Weighted clusters for the spin-1/2 J–Q model on the pendant-spin maple-leaf lattice, J = (1, 1, 1, 1), Q = 5

Spins 1/2 sit on the infinite maple-leaf lattice with one extra site hanging from every site. Its 2D cell has twelve sites (A1 to A6, B1 to B6), and A6(0,−1) is A6 shifted by (0,−1) cells. Each cell's 21 bonds form four symmetry classes:
class 1, J₁ = 1: A1–A2, A1–A5, A2–A5, A3–A4, A3–A6, A4–A6 (making triangles)
class 2, J₂ = 1: A1–A6(0,−1), A2–A3, A4–A5(−1,0) (making dimers)
class 3, J₃ = 1: A1–A3(0,−1), A1–A4(1,0), A2–A4, A2–A6(0,−1), A3–A5, A5–A6(1,0) (making hexagons)
class 4, J₄ = 1: A1–B1, A2–B4, A3–B5, A4–B3, A5–B6, A6–B2 (to the pendant sites, making dimers)
H = Σ J Sᵢ·Sⱼ − Q Σ R counts each bond once, with Q = 5 and ħ = 1. Each cell has a term R on the rings A1–A2–A3–A5, A1–A2–A5–A4(1,0), A1–A3(0,−1)–A4(0,−1)–A6(0,−1), A1–A5–A2–A6(0,−1), A2–A3–A6–A4 and A3–A4–A5(−1,0)–A6. On a ring 1–2–3–4, R = Π₁₂Π₃₄ + Π₁₄Π₂₃, with the singlet projector Πᵢⱼ = 1/4 − Sᵢ·Sⱼ. Bound the ground-state energy per site, e.

Bounds are rounded outwards (lower ones down, upper ones up). Unless stated otherwise, gaps and percentages come from the printed numbers.

Let c₁, c₂, c₃, c₄ be the means of ⟨S·S⟩ over each class and r that of ⟨R⟩ over the rings. Then e = 0.5 c₁ + 0.25 c₂ + 0.5 c₃ + 0.5 c₄ − 2.5 r. One bond has S·S = −3/4, 1/4 at total spin 0, 1, with levels −0.75, 0.25. R lies between 0 and 3/2. Term by term, e ≥ −(7/4) × 0.75 − (1/2) × 7.5 = −5.0625.

Any state bounds e from above. These repeat a unit along the given cell vectors, perhaps with commuting or disjoint gates on top, so that interval arithmetic can evaluate them on the infinite lattice.
optimized unit | repeated by | e ≤
24 unentangled spins | (1,2) (1,0) | −0.9854
one 16-site and eight 1-site clusters | (1,2) (1,0) | −1.7219
one 16-site and eight 1-site clusters joined by three 4-site gates | (1,2) (1,0) | −1.7396

For Anderson's cluster bound, spread one cell's total couplings, 6 for c₁, 3 for c₂, 6 for c₃, 6 for c₄ and −30 for r, over the matching terms in a cluster, to make an operator W. Averaged over its symmetry copies, ⟨W⟩ = 12e in the ground state, so e ≥ λ/12 for its lowest eigenvalue λ. The weights can be tuned, and other terms added with weights that cancel over equivalent places, since neither changes that average. These are five of 46 clusters tried with tuned weights, each the best trade-off of bound and simplicity in its size range, except III, picked as a weaker contrast:
I, A1 with its six neighbours: A1, A4(1,0), A5, A2, A6(0,−1), A3(0,−1), B1
II, A1 with its six neighbours and two further sites: A1, A4(1,0), A5, A2, A6(0,−1), A3(0,−1), B1, A3, A4
III, a class-1 triangle with six of its nine neighbours: A1, A2, A5, A3, A4(1,0), A6(0,−1), B1, B4, B6
IV, a class-1 bond with its eight neighbours and one further site: A1, A2, A5, A6(0,−1), A3(0,−1), A4(1,0), A3, A4, B1, B4, A6(1,0)
V, a class-1 bond with its eight neighbours and three further sites: A1, A2, A5, A6(0,−1), A3(0,−1), A4(1,0), A3, A4, B1, B4, A6(1,0), A4(0,−1), A6

The table has certified lower bounds on e, with the number of free weights in brackets. The gap is from a row's best bound to the best trial state's energy, relative to 1.4271, that state's depth below the infinite-temperature energy −0.3125.
cluster | sites | bonds by class | equal weights | tuned weights | added pair terms | added four-site terms | gap | seconds
I | 7 | 4+2+3+1 | −2.7947 | −2.1480 (7) | −2.1301 (8) | −2.1221 (11) | 27% | 0.1
II | 9 | 5+3+5+1 | −2.1817 | −2.0463 (12) | −2.0402 (20) | −2.0196 (110) | 20% | 3
III | 9 | 3+3+3+3 | −2.2103 | none free | none free | none free | 33% | <0.1
IV | 11 | 6+3+6+2 | −2.1417 | −2.0015 (15) | −1.9999 (37) | not run | 18% | 0.7
V | 13 | 10+3+6+2 | −2.4640 | −1.9745 (21) | −1.9665 (53) | not run | 16% | 5
On V, tuned weights close 68% of the gap from −2.4640 and added pair terms 1.1%. The 7 sites of I beat the 9 of III by 0.0882.

Number the sites of II from 1 to 9. Each row's terms share its weight evenly.
for | terms | equal weight | mean in a ground state of that W | tuned weight
c₁ | 1–3 | 1.2 | −0.051 | 0.11
c₁ | 1–4 | 1.2 | −0.352 | 3.59
c₁ | 3–4 | 1.2 | −0.338 | −3.66
c₁ | 5–6 | 1.2 | −0.534 | 2.92
c₁ | 8–9 | 1.2 | −0.508 | 3.04
c₂ | 1–5 | 1 | −0.209 | 5.65
c₂ | 2–3 | 1 | −0.313 | −3.67
c₂ | 4–8 | 1 | −0.086 | 1.02
c₃ | 1–2 | 1.2 | −0.306 | −0.91
c₃ | 1–6 | 1.2 | 0.103 | 6.72
c₃ | 3–8 | 1.2 | −0.274 | −6.29
c₃ | 4–5 | 1.2 | −0.120 | −0.28
c₃ | 4–9 | 1.2 | −0.050 | 6.76
c₄ | 1–7 | 6 | −0.178 | 6
r | 1–4–3–2 | −10 | 0.957 | −10.65
r | 1–3–4–5 | −10 | 0.587 | −9.15
r | 1–4–8–3 | −10 | 0.615 | −10.2
Equal weights let r be 0.587 on 1–3–4–5 but 0.957 on the equivalent 1–4–3–2. Tuning gives these two terms the weights −9.2 and −11, and both means become 0.679 in a mixture of the tuned W's lowest states. For total Sᶻ = 1/2, 3/2, 5/2, 7/2, 9/2, W's lowest levels are −24.5594, −24.5594, −24.5555, −8.4142, 5.2500. With these rounded weights, interval Cholesky factorization proves W ≥ −24.5595, so e ≥ −2.0467. The table's −2.0463 comes from a separate certificate, with the weights tuned to seven decimals.

That optimum still tells apart operators that the lattice makes equivalent. Added terms equalize the sets (a), (b) and (c) in turn, each the best of up to four tried, using four of the eight further free weights.
set | added terms | mean just before its turn | weight
(a) | S·S on 1–9 | 0.125 | 0.26
(a) | S·S on 3–6 | 0.023 | −0.26
(b) | S·S on 2–5 | 0.135 | 0.66
(b) | S·S on 2–8 | 0.146 | 0.9
(b) | S·S on 5–8 | 0.123 | −1.56
(c) | S·S on 2–6 | 0.059 | 0.59
(c) | S·S on 5–9 | 0.013 | −0.59
The 17 earlier weights are now 0.89, 3.15, −4.35, 3.73, 2.58, 6.83, −3.55, −0.28, −0.37, 8.03, −6, −1.6, 5.94, 6, −10.66, −9.4, −9.94. With this rounding, W ≥ −24.5102, so e ≥ −2.0426, a gain of 0.0041. With unrounded weights, the three steps bring 54%, 19% and 27% of the gain. The table's −2.0402 comes from a separate certificate, with all 20 free weights tuned to seven decimals.

The best lower bound is the table's entry for V with added pair terms, whose certificate isn't printed. So −1.9665 ≤ e ≤ −1.7396, which is 0.7542 to 0.9811 below the unentangled state's −0.9854. Diagonalizing 12 sites with periods (1,0) (0,1) gives an uncertified −1.7671.
uncertified mean | optimum of cluster V | best trial state | difference × coefficient in e
c₁ | −0.2323 | −0.2384 | −0.0031
c₂ | −0.2369 | −0.2402 | −0.0008
c₃ | −0.1317 | −0.0824 | 0.0247
c₄ | −0.1573 | −0.0694 | 0.0440
r | 0.6586 | 0.5938 | 0.1620
The last column adds up to 0.2268, which differs from cluster V's gap of 0.2269 owing to rounding.

Retuning cluster V, without added terms, at other values of Q gives these bounds, beside some of its uncertified means:
Q | e ≥ | r
2 | −1.0024 | 0.62
3 | −1.3190 | 0.65
4 | −1.6447 | 0.66
6 | −2.3064 | 0.67
7 | −2.6399 | 0.67
9 | −3.3093 | 0.67
Used as a trial state at another Q, the original ground state has energy e + (−0.5 r)(Q − 5), which can't be below that row's bound. Since e ≤ −1.7396, Q = 9 gives r ≤ (−3.3093 + 1.7396)/(−2) ≤ 0.785 and Q = 2 gives r ≥ (−1.0024 + 1.7396)/1.5 ≥ 0.491.